Closing an energy window from both sides: 7 electrons in 6 orbitals of the radical anion of vinyl alcohol with its H4–C1–C2–O dihedral at 92°

C₂H₄O⁻, the radical anion of vinyl alcohol (SMILES C=CO, with its heavy atoms numbered from the left), turned about its C1–C2 bond so that the dihedral H4–C1–C2–O is 92° (from 176°). Bond lengths in Å: C1–C2 1.45; C1–H4 1.10. We keep 7 electrons in 6 localized ROHF/def2-SVP orbitals of the doublet, and freeze the other 18. Filled in the mean field: 1 = σ(C1–C2), 2 = σ(C1–H4), 3 = sp(C1). Half filled: 4 = sp(C2). Empty: 5 = σ*(C1–H4), 6 = σ*(C1–C2).

H = Σ h_pq E_pq + ½ Σ (pq|rs)(E_pq E_rs − δ_qr E_ps), where E_pq = a_p†a_q + b_p†b_q, and a and b annihilate up and down electrons. Our bounds are for this finite model, defined by these rounded integrals, with h_pq = h_qp, (pq|rs) = (qp|rs) = (rs|pq) and all others zero. Repulsion integrals under 15 were replaced by their mean field. All energies are in millihartree.
h11 = −3281, h22 = −2857, h33 = −2475, h44 = −2077, h55 = −2097, h66 = −2250, h12 = −132, h13 = −87, h14 = 85, h15 = −51, h16 = −186, h23 = −72, h24 = 52, h25 = −370, h26 = −89, h34 = −1, h35 = −6, h36 = −23, h45 = 14, h46 = 112, h56 = 20
(11|11) = 727, (11|22) = 388, (11|33) = 433, (11|44) = 457, (11|55) = 417, (11|66) = 648, (22|22) = 660, (22|33) = 412, (22|44) = 258, (22|55) = 614, (22|66) = 411, (33|33) = 514, (33|44) = 277, (33|55) = 438, (33|66) = 444, (44|44) = 554, (44|55) = 265, (44|66) = 441, (55|55) = 627, (55|66) = 445, (66|66) = 637
(12|12) = 15, (13|13) = 32, (14|14) = 36, (15|15) = 17, (16|16) = 144, (23|23) = 28, (24|24) = 16, (25|25) = 144, (26|26) = 19, (35|35) = 26, (36|36) = 26, (46|46) = 27, (56|56) = 26
(11|14) = −20, (11|16) = −19, (11|24) = −29, (11|25) = 90, (11|26) = 35, (11|35) = −21, (11|36) = 22, (11|45) = 15, (11|46) = −22, (22|12) = 23, (22|14) = −30, (22|15) = 25, (22|16) = 77, (22|24) = 52, (22|35) = 24, (22|36) = −20, (22|45) = −30, (22|46) = −20, (33|13) = 27, (33|14) = −19, (33|16) = 77, (33|23) = 24, (33|25) = 92, (33|46) = −23, (33|56) = −18, (44|14) = 34, (44|16) = −94, (44|24) = −45, (44|25) = 26, (44|26) = 19, (44|36) = 18, (44|45) = 36, (55|12) = 16, (55|14) = −29, (55|15) = 16, (55|16) = 94, (55|24) = 44, (55|25) = 23, (55|35) = 18, (55|45) = −26, (55|46) = −24, (66|14) = −22, (66|24) = −20, (66|25) = 102, (66|26) = 26, (66|36) = 15, (66|45) = 18, (66|46) = −15
(13|36) = 19, (14|16) = −18, (14|46) = −18, (15|56) = 18, (16|24) = 20, (16|25) = 39, (16|46) = −19, (23|35) = 20, (24|25) = −16, (25|45) = 22, (26|56) = 17

We want a narrow window on the energy E of the lowest doublet. Is the lower bound or the trial state more at fault? The variational 2-RDM (two-electron reduced density matrix) lower bound, or bootstrap, is a semidefinite program. Its unknowns are the one- and two-body moments (expectation values), and it minimizes ⟨H⟩ under conditions that the true state meets. The moments that it finds, the minimizer, need not be those of any state. They can be taken real, and averaged over spin rotations. For an open shell, averaging over rotations makes the program smaller but the bound weaker. We start with the sum rules ⟨N⟩ = 7, ⟨E_pq N⟩ = 7⟨E_pq⟩ and ⟨S²⟩ = ¾, and with ⟨O†O⟩ ≥ 0 for every O that removes two electrons (the P condition), adds two (Q) or moves one (G). At each step we try further conditions, going on to larger ones, up to a limit, if none gains much. We shortlist them by their results, and from that list keep the cheapest that gains at least three quarters as much as the best. We then try some larger trial states, and take the smallest that would gain more than that condition did. As if full CI were out of reach, we allow at most 178 coefficients.

For orbital 1, say, α1 = a1†a1, β1 = b1†b1, α1′ = 1 − α1, n1 = E11, m1 = 2 − n1, q1 = n1 − 1, S1 is its spin, and z1, s1 and d1 project on zero, single and double occupation. A configuration lists the number of electrons in each orbital. The upper bound comes from a cheap configuration-interaction (CI) trial state, here CI in the configurations 222100, 202120, 022102, 112111, 122101 and 220120, at −10712.609. Its main configurations, with their weights rounded down, are 222100 98.7%, 202120 0.63%, 022102 0.44%, 112111 0.09%, 122101 0.06%, 220120 0.02%. We start from the minimizer's likeliest configuration, and add others, now and later, in order of their gains in perturbation theory. Numbers are computed in floating point unless they are called proved. Proved bounds are rounded outwards. Unproved energies and gains can be off by 1 in their last digit, as we round them so that they add up. Working uses the printed numbers, an expectation value given without working uses the unrounded moments, and a 0 may be a small number rounded.

Step 1. P, Q and G give −10719.026, which leaves a gap of 6.417. We show a few of the moments, rounded, in units of 10⁻⁴. We mostly pick ones that differ a lot from the trial state's, or that a test below depends on.
moment | meaning | trial state | minimizer
d6 | σ*(C1–C2) doubly occupied | 45 | 71
m3 | holes in sp(C1) | 6 | 52
s4 | sp(C2) singly occupied | 10000 | 9954
z2 | σ(C1–H4) empty | 63 | 79
S2·S4 | spin correlation of σ(C1–H4) and sp(C2) | 0 | 17
E61 | an electron from σ(C1–C2) to σ*(C1–C2) | 38 | 45
E41E64 | electrons from σ(C1–C2) to sp(C2) and from sp(C2) to σ*(C1–C2) | 299 | 742
Against the trial state, the minimizer changes the terms of H that move no electrons by +8.55. Among the others, it saves most on moving an electron from σ(C1–C2) to σ*(C1–C2) (−1.97), then two electrons from σ(C1–C2) and σ(C1–H4) to sp(C2) and σ*(C1–C2) (−1.62), then a pair from sp(C1) to σ*(C1–C2) (−1.60).

Erdahl's T1 condition is ⟨O†O + OO†⟩ ≥ 0 for any sum O of products of three annihilators. The three-body terms cancel. T2 is like T1, but for products of a creator followed by two annihilators. The negative eigenvalues of the whole T1 matrix, over spin orbitals, add up to −474 in those units, with most weight on products of the orbitals 146 (18%), 245 (9%), 125 (8%) and 235 (8%). Those of T2 add up to −2487, led by 6†25 (5%), 6†46 (5%), 6†16 (5%) and 5†16 (4%).

To find the numbered tests, we scan thousands of simple inequalities at the minimizer, and pick a few that it breaks, favouring short ones with a large estimated gain.

(1) This tests the amplitude for moving an electron from σ(C1–C2) to σ*(C1–C2) with the T2 operators u = b6†a1a6 and v = b4†a4a6, writing (u,v) for ⟨u†v + vu†⟩.
(u,u) = ⟨α1α6β6′ + α1′α6′β6⟩ = ⟨½ n6 − d6 + ⅔ S1·S6⟩ = ½(149) − 71 + ⅔(−7) ≈ −1.2, which is already impossible
(v,v) = ⟨α4β4′α6 + α4′β4α6′⟩ = ⟨½ s4 + ⅔ S4·S6⟩ = ½(9954) + ⅔(−4) ≈ 4974
(u,v) = ⟨−a4†b6†b4a1⟩ = ⟨−⅙ E61 − ⅙ E61q4 − ⅓ E41E64⟩ = −⅙(45) − ⅙(10) − ⅓(742) = −256.5
For O = 20u + v, (O,O) = 400(−1.2) + 4974 + 40(−256.5) = −5766, which is impossible. The trial state gives 2354.

(2) The spin of sp(C2) can couple to σ(C1–H4) only while that holds one electron, and S2·S4 is −¾ in a singlet and ¼ in a triplet. So S2·S4 ≤ ¼ s2.
⟨¼ s2 − S2·S4⟩ = ¼(14) − 17 = −13.5, which is impossible. The trial state gives 2.3. Mixing in 13.5/15.8 ≈ 85% of the trial state would repair it, so alone it can close at most that much of the gap.

Braces limit O to some orbitals. Three sets in braces give the orbitals for each of O's three factors. Doublet or quartet limits O to that spin.
A condition's cost is its number of Lagrange multipliers: one for an equation or inequality, and r(r + 1)/2 for each spin block with r rows, which makes 2034 for P, Q and G. Its least eigenvalue is that of its matrix at the current minimizer, in the moments' units, with a row for each distinct product of operators. Its gain is the rise in the bound when we add it and solve again.
To search for good orbitals for a type of condition, we estimate the gains of many choices, solve with up to three of the most promising, and list the best. Other candidates may just take the orbitals of a numbered test. In all we solve with 11 conditions, and list 7.
condition | cost | least eigenvalue | gain
(2) alone | 1 | – | 0.026
(1) with any coefficients | 3 | −14 | 0.539
(2) for every choice of orbitals | 30 | – | 0.026
T2 on {2,5} | 39 | −1.3 | 0.026
T1 on {4,6}{1,2,4}{1,2,6} | 181 | −32 | 0.873
quartet T1 | 210 | −8.6 | 0.158
T1 on {1,3,4,6} | 220 | −31 | 0.991
We keep T1 on {4,6}{1,2,4}{1,2,6}, and the gap falls to 5.544.

We can also lower the upper bound. The trial state has 11 coefficients, one for each spin-adapted configuration, and we try some with more.
trial state | coefficients | fall in energy
the same CI with 212020 and 112201 added | 14 | 0.810
the same CI with 212020, 112201, 220102, 202210, 122002, 022201, 002122 and 202102 added | 20 | 2.243
multireference CISD (up to two electrons moved from 222100 or 202120) | 130 | 2.689
CISDT (up to three electrons moved from 222100) | 172 | 2.538
We move to the same CI with 212020, 112201, 220102, 202210, 122002, 022201, 002122 and 202102 added, at −10714.852, and the gap falls to 3.301.

Step 2.
moment | meaning | trial state | minimizer
m3 | holes in sp(C1) | 10 | 62
q4 | excess electrons in sp(C2) | 2 | 44
m3n6 | holes in sp(C1) times electrons in σ*(C1–C2) | 9 | 90
S2·S4 | spin correlation of σ(C1–H4) and sp(C2) | 0 | 18
E61 | an electron from σ(C1–C2) to σ*(C1–C2) | 35 | 34

The negative eigenvalues of T1 add up to −385, led by 245 (13%), 235 (8%), 136 (7%) and 146 (7%). Those of T2 add up to −2036, led by 6†25 (4%), 6†16 (4%), 5†25 (4%) and 5†16 (3%).

(3) While σ(C1–H4) holds one electron, the other orbitals have spin 0 or 1, to make ½ in all. Then S2·S = ½(S² + S2² − (S − S2)²) is ¾ or −¼. So S2·S ≤ ¾ s2.
⟨S2·S⟩ = ⟨¾ s2 + S1·S2 + S2·S3 + S2·S4 + S2·S5 + S2·S6⟩ = ¾(16) + 2 + 2 + 18 + (−6) + 0 = 28
⟨¾ s2 − S2·S⟩ = ¾(16) − 28 = −16, which is impossible. The trial state gives 7.3. So alone it can close at most 16/23.3 ≈ 69% of the gap.

(4) An odd number of electrons in σ(C1–C2), sp(C1), sp(C2) and σ*(C1–C2) leaves a net spin. With Y = m1 + m3 − q4 − n6 and T = S1 − S3 + S4 + S6, Y + 2Tz is odd, so its square is at least 1, and averaging over rotations gives 3Y² + 4T² ≥ 3.
⟨Y²⟩ = ⟨1 + m1 + m3 + n6 + 2 z1 + 2 z3 − s4 + 2 d6 + 2 m1m3 − 2 m1q4 − 2 m1n6 − 2 m3q4 − 2 m3n6 + 2 q4n6⟩ = 10000 + 131 + 62 + 145 + 2(54) + 2(23) − 9952 + 2(66) + 2(45) − 2(42) − 2(243) − 2(47) − 2(90) + 2(51) = 20
⟨T²⟩ = ⟨¾ s1 + ¾ s3 + ¾ s4 + ¾ s6 − 2 S1·S3 + 2 S1·S4 + 2 S1·S6 − 2 S3·S4 − 2 S3·S6 + 2 S4·S6⟩ = ¾(22) + ¾(16) + ¾(9952) + ¾(13) − 2(2) + 2(−9) + 2(−10) − 2(2) − 2(0) + 2(−12) ≈ 7432
⟨3Y² + 4T² − 3⟩ = 3(20) + 4(7432) − 30000 = −212, which is impossible. The trial state gives 37. So alone it can close at most 212/249 ≈ 85% of the gap.

We solve with 11 conditions, and list 7.
condition | cost | least eigenvalue | gain
(3) alone | 1 | – | 0.033
(4) alone | 1 | – | 0.113
quartet T1 | 210 | −8.0 | 0.109
T1 on {2,3,4,5} | 220 | −27 | 0.604
T1 on {1,3,4,6} | 220 | −9.6 | 0.254
T1 on {2,5}{4,6}{1,2,3,4,5,6} | 606 | −28 | 0.305
T2 on {1,2,6}†{4,6}{1,2,6} | 681 | −19 | 0.666
We keep T1 on {2,3,4,5}, and the gap falls to 2.697.

trial state | coefficients | fall in energy
the same CI with 112120, 022120, 112102 and 211120 added | 27 | 0.252
the same CI with 112120, 022120, 112102, 211120, 121102, 212200, 212101 and 102121 added | 34 | 0.331
CI with at most one singly occupied orbital | 60 | −2.967
multireference CISD (up to two electrons moved from 222100, 202120 or 022102) | 168 | 0.467
The condition gained more, so the trial state stays.

Step 3. The unit is now 10⁻⁵.
moment | meaning | trial state | minimizer
m3 | holes in sp(C1) | 98 | 531
q4 | excess electrons in sp(C2) | 23 | 284
m1n6 | holes in σ(C1–C2) times electrons in σ*(C1–C2) | 2054 | 2421
S5·S6 | spin correlation of σ*(C1–H4) and σ*(C1–C2) | 0 | 46
E61 | an electron from σ(C1–C2) to σ*(C1–C2) | 352 | 356
Against the trial state, the minimizer changes the terms of H that move no electrons by +4.64. Among the others, it saves most on moving an electron from σ(C1–C2) to σ*(C1–C2) (−1.16), then a pair from sp(C1) to σ*(C1–C2) (−0.76), then two electrons from σ(C1–C2) and σ(C1–H4) to sp(C2) and σ*(C1–C2) (−0.65).

The negative eigenvalues of T1 add up to −2758, led by 256 (10%), 156 (9%), 146 (9%) and 245 (7%). Those of T2 add up to −16540, led by 6†16 (4%), 2†16 (4%), 4†16 (4%) and 1†25 (4%).

(5) Let T = S2 + S3 + S5, the spin of σ(C1–H4), sp(C1) and σ*(C1–H4), and R = S − T. They must couple to spin ½, so T·S = ½(S² + T² − R²) is 0 if T² = 0, and otherwise has these ranges: T² = ¾, −¼ to ¾; T² = 2, −½ to 1; T² = 15/4, −¾ to 5/4. So T² − T·S ≥ 0.
⟨T·R⟩ = ⟨S1·S2 + S2·S4 + S2·S6 + S1·S3 + S3·S4 + S3·S6 + S1·S5 + S4·S5 + S5·S6⟩ = 8 + (−6) + (−14) + 18 + 39 + 12 + (−4) + 26 + 46 = 125
With T·S = T² + T·R, ⟨T² − T·S⟩ = ⟨−T·R⟩ = −125, which is impossible. The trial state gives 0.2.

(6) This tests the amplitude for moving a pair from σ(C1–C2) to sp(C1) with the T1 operators u = a1b1a6, v = a3b3a6 and w = a2b2a6.
(u,u) = ⟨α1β1α6 + α1′β1′α6′⟩ = ⟨½ n6 + z1 − ½ m1n6⟩ = ½(1445) + 551 − ½(2421) = 63
(v,v) = ⟨α3β3α6 + α3′β3′α6′⟩ = ⟨½ n6 + z3 − ½ m3n6⟩ = ½(1445) + 153 − ½(732) = 509.5
(w,w) = ⟨α2β2α6 + α2′β2′α6′⟩ = ⟨½ n6 + z2 − ½ m2n6⟩ = ½(1445) + 752 − ½(723) = 1113
(u,v) = ⟨a3†b3†b1a1⟩ = ⟨½ E31²⟩ = ½(445) = 222.5
(u,w) = ⟨a2†b2†b1a1⟩ = ⟨½ E21²⟩ = ½(456) = 228
(v,w) = ⟨a3†b3†b2a2⟩ = ⟨½ E32²⟩ = ½(395) = 197.5
For O = 7u − 2v − w, (O,O) = 49(63) + 4(509.5) + 1113 − 28(222.5) − 14(228) + 4(197.5) = −2394, which is impossible. The trial state gives 2459.

We solve with 14 conditions, and list 7.
condition | cost | least eigenvalue | gain
(5) alone | 1 | – | 0.133
(5) for every choice of orbitals | 10 | – | 0.133
T1 on {1,3,6} | 37 | −59 | 0.085
T1 on {1,2,3,6} | 220 | −80 | 0.261
T2 on {1,4,6} | 423 | −103 | 0.528
T2 on {1,2,6}†{4,6}{1,2,6} | 681 | −107 | 0.557
T1 on {1,2,3,5,6} | 875 | −133 | 0.502
We keep T2 on {1,4,6}, and the gap falls to 2.169.

trial state | coefficients | fall in energy
the same CI with 112120, 022120, 112102 and 211120 added | 27 | 0.252
the same CI with 112120, 022120, 112102, 211120, 121102, 212200, 212101 and 102121 added | 34 | 0.331
CISD (up to two electrons moved from 222100) | 87 | 0.246
multireference CISD (up to two electrons moved from 222100, 202120 or 022102) | 168 | 0.467
The condition gained more, so the trial state stays.

Step 4. The unit is now 10⁻⁴.
moment | meaning | trial state | minimizer
d5 | σ*(C1–H4) doubly occupied | 71 | 80
m3 | holes in sp(C1) | 10 | 48
q4 | excess electrons in sp(C2) | 2 | 30
E61² | a pair from σ(C1–C2) to σ*(C1–C2) | −1340 | −1387
E53n6 | an electron from sp(C1) to σ*(C1–H4), times electrons in σ*(C1–C2) | 0 | −39

The negative eigenvalues of T1 add up to −281, led by 235 (10%), 256 (9%), 245 (9%) and 125 (8%). Those of T2 add up to −1384, led by 6†25 (4%), 2†16 (4%), 1†25 (3%) and 5†25 (3%).

(7) This tests the amplitude for moving two electrons from σ(C1–C2) and σ*(C1–H4) to σ(C1–H4) and σ*(C1–C2) with the T2 operators u = b5†a5b6, v = b2†b1a5 and w = b5†a3b6.
(u,u) = ⟨α5β5′β6 + α5′β5β6′⟩ = ⟨½ n5 − d5 − ⅔ S5·S6⟩ = ½(173) − 80 − ⅔(5) ≈ 3.2
(v,v) = ⟨β1β2′α5 + β1′β2α5′⟩ = ⟨½ m1 − ¼ m1m2 − ¼ m1n5 + ¼ m2n5 − ⅓ S1·S2 − ⅓ S1·S5 + ⅓ S2·S5⟩ = ½(132) − ¼(58) − ¼(64) + ¼(310) − ⅓(0) − ⅓(0) + ⅓(−7) ≈ 111
(w,w) = ⟨α3β5′β6 + α3′β5β6′⟩ = ⟨½ n6 + ¼ m3n5 − ¼ m3n6 − ¼ n5n6 + ⅓ S3·S5 − ⅓ S3·S6 − ⅓ S5·S6⟩ = ½(144) + ¼(50) − ¼(61) − ¼(67) + ⅓(−1) − ⅓(−1) − ⅓(5) ≈ 51
(u,v) = ⟨−b2†b6†b5b1⟩ = ⟨−⅙ E21E65 + ⅙ E61E25⟩ = −⅙(−34) + ⅙(91) ≈ 20.8
(u,w) = ⟨−a5†a3β5 + a5†a3β6⟩ = ⟨−½ E53n5 + ⅓ E53n6 + ⅙ E63E56⟩ = −½(1) + ⅓(−39) + ⅙(16) ≈ −10.8
(v,w) = 0
For O = 6u − v + w, (O,O) = 36(3.2) + 111 + 51 − 12(20.8) + 12(−10.8) − 2(0) = −102, which is impossible. The trial state gives 123. So alone it can close at most 102/225 ≈ 45% of the gap.

T2′ extends T2 by letting each of its two squares add its own single annihilators, on any of the same orbitals, to O. We can ask that a few orbitals have a positive reduced density matrix, with only the electron numbers and spins that the other orbitals can complete. Its higher moments are new unknowns, shared with any other condition on those orbitals. A density matrix has a row for each allowed state. Higher moments are chosen to make the least eigenvalue as large as possible, even where kept conditions share them.
We solve with 18 conditions, and list 9. From a long list like this one we also drop some at random, but never the best of all.
condition | cost | least eigenvalue | gain
(7) alone | 1 | – | 0.007
(7) with any coefficients | 6 | −2.8 | 0.007
T1 on {1,2,3,6} | 220 | −5.8 | 0.180
T2 on {1,2,6}†{4,6}{1,2,6} | 681 | −4.1 | 0.046
doublet T1 on {3,5}{1,2,3,4,6}{1,2,4,5,6} | 1275 | −13 | 0.293
density matrices of {1,2,5,6} and {1,3,5,6} | 1692 | −0.45 | 0.700
T2 on {1,2,5,6} | 2380 | −10 | 0.146
all of T1 | 2695 | −19 | 0.910
T2′ on {1,2,3,5,6}†{5,6}{1,2,5,6} | 2810 | −13 | 0.282
The last addition has cut the gain of T2 on {1,2,6}†{4,6}{1,2,6} from 0.557 to 0.046. We keep the density matrices of {1,2,5,6} and {1,3,5,6}, and the gap falls to 1.469.

trial state | coefficients | fall in energy
the same CI with 112120, 022120, 112102, 211120, 121102, 212200, 212101 and 102121 added | 34 | 0.331
CI with a fixed number of electrons in each group of orbitals (2 in {1,6}, 2 in {2,5}, 3 in {3,4}) | 34 | −2.467
CISD (up to two electrons moved from 222100) | 87 | 0.246
multireference CISD (up to two electrons moved from 222100 or 202120) | 130 | 0.446
The condition gained more, so the trial state stays.

Step 5.
moment | meaning | trial state | minimizer
m3 | holes in sp(C1) | 10 | 29
q4 | excess electrons in sp(C2) | 2 | 15
m1n5 | holes in σ(C1–C2) times electrons in σ*(C1–H4) | 11 | 37
E21 | an electron from σ(C1–C2) to σ(C1–H4) | 2 | 24
E61E42 | electrons from σ(C1–C2) to σ*(C1–C2) and from σ(C1–H4) to sp(C2) | −226 | −334
Against the trial state, the minimizer changes the terms of H that move no electrons by +3.31. Among the others, it saves most on moving an electron from σ(C1–C2) to σ(C1–H4) (−0.47), then two electrons from σ(C1–C2) and σ(C1–H4) to sp(C2) and σ*(C1–C2) (−0.43), then a pair from σ(C1–H4) to σ*(C1–H4) (−0.42).

The negative eigenvalues of T1 add up to −123, led by 146 (13%), 235 (13%), 245 (11%) and 256 (11%). Those of T2 add up to −539, led by 4†25 (6%), 2†26 (4%), 2†24 (4%) and 5†25 (4%).

We solve with 5 conditions, and list 4.
condition | cost | least eigenvalue | gain
quartet T1 | 210 | −4.3 | 0.066
T2 on {2,5}†{2,5}{1,2,3,4} | 570 | −2.6 | 0.079
doublet T1 on {4,5}{1,2,3,5,6}{1,2,4,5,6} | 1176 | −9.1 | 0.085
all of T1 | 2695 | −9.7 | 0.357
We keep all of T1, and the gap falls to 1.112.

trial state | coefficients | fall in energy
the same CI with 112120, 022120, 112102, 211120, 121102, 212200, 212101 and 102121 added | 34 | 0.331
CISD (up to two electrons moved from 222100) | 87 | 0.246
multireference CISD (up to two electrons moved from 222100 or 202120) | 130 | 0.446
CISDT (up to three electrons moved from 222100) | 172 | 0.295
We move to multireference CISD (up to two electrons moved from 222100 or 202120), at −10715.298, and the gap falls to 0.666.

Step 6.
moment | meaning | trial state | minimizer
m3 | holes in sp(C1) | 12 | 25
q4 | excess electrons in sp(C2) | 5 | 12
n5n6 | electrons in σ*(C1–H4) times electrons in σ*(C1–C2) | 11 | 28
E61² | a pair from σ(C1–C2) to σ*(C1–C2) | −1351 | −1365
E61E42 | electrons from σ(C1–C2) to σ*(C1–C2) and from σ(C1–H4) to sp(C2) | −243 | −316

The whole T1 matrix has hardly any negative part. The negative eigenvalues of T2 add up to −146, led by 5†25 (8%), 2†25 (6%), 4†25 (6%) and 6†16 (5%).

We solve with 6 conditions, and list 5.
condition | cost | least eigenvalue | gain
quartet T1 | 210 | 0 | 0.000
density matrices of {1,2,3}, {1,2,4}, {1,4,6} and {2,4,5} | 416 | −0.13 | 0.191
doublet T1 on {4,5}{1,2,3,5,6}{1,2,4,5,6} | 1176 | 0.10 | 0.000
T2 on {1,2,4,5,6}†{2,4,5}{1,2,4,5} | 3315 | −4.8 | 0.095
T2 on {1,2,3,4,5,6}†{2,4,5,6}{1,2,4,5,6} | 12270 | −6.4 | 0.207
We keep the density matrices of {1,2,3}, {1,2,4}, {1,4,6} and {2,4,5}, and the gap falls to 0.475.

trial state | coefficients | fall in energy
the same CI with 021112, 020122 and 012022 added | 134 | 0.015
the same CI with 021112, 020122, 012022, 012202, 002212, 021202, 120121 and 210202 added | 140 | 0.019
multireference CISD (up to two electrons moved from 222100, 202120 or 022102) | 168 | 0.021
The condition gained more, so the trial state stays.

We stop here, at our limit of six steps.

These six additions cost 5627. Leaving out each addition in turn would lose 0.000, 0.000, 0.000, 0.241, 0.195 and 0.191. So T2 on {1,4,6}, for one, could now be dropped. For comparison, with the last trial state, P, Q and G would leave 1.185 with all of T1 at a cost of 2695, or 0.082 with all of T2′ at a cost of 30201.

For the member of the multiplet with Sz = S, which S₊ annihilates, instead of the average over rotations, P, Q and G alone would cost 5772 and leave an energy gap of 1.401.

For the conditions that we kept, the Lagrange multipliers write H as a constant plus terms with nonnegative expectation values (a sum-of-squares certificate, too long to print). Rounding them and the trial state, checking in exact arithmetic and rounding the result outwards proves −10715.773 ≤ E ≤ −10715.298.
Evaluating the certificate in the trial state shows where the remaining gap is, rounded so as to add up: 0.012 in P, 0.034 in Q, 0.157 in G, 0.089 in the density matrices of {1,2,5,6} and {1,3,5,6}, 0.130 in all of T1 and 0.053 in the density matrices of {1,2,3}, {1,2,4}, {1,4,6} and {2,4,5}. The other conditions have under 0.001 each. Full CI, which is affordable here, gives −10715.322, so 0.024 of the gap is the trial state's own error.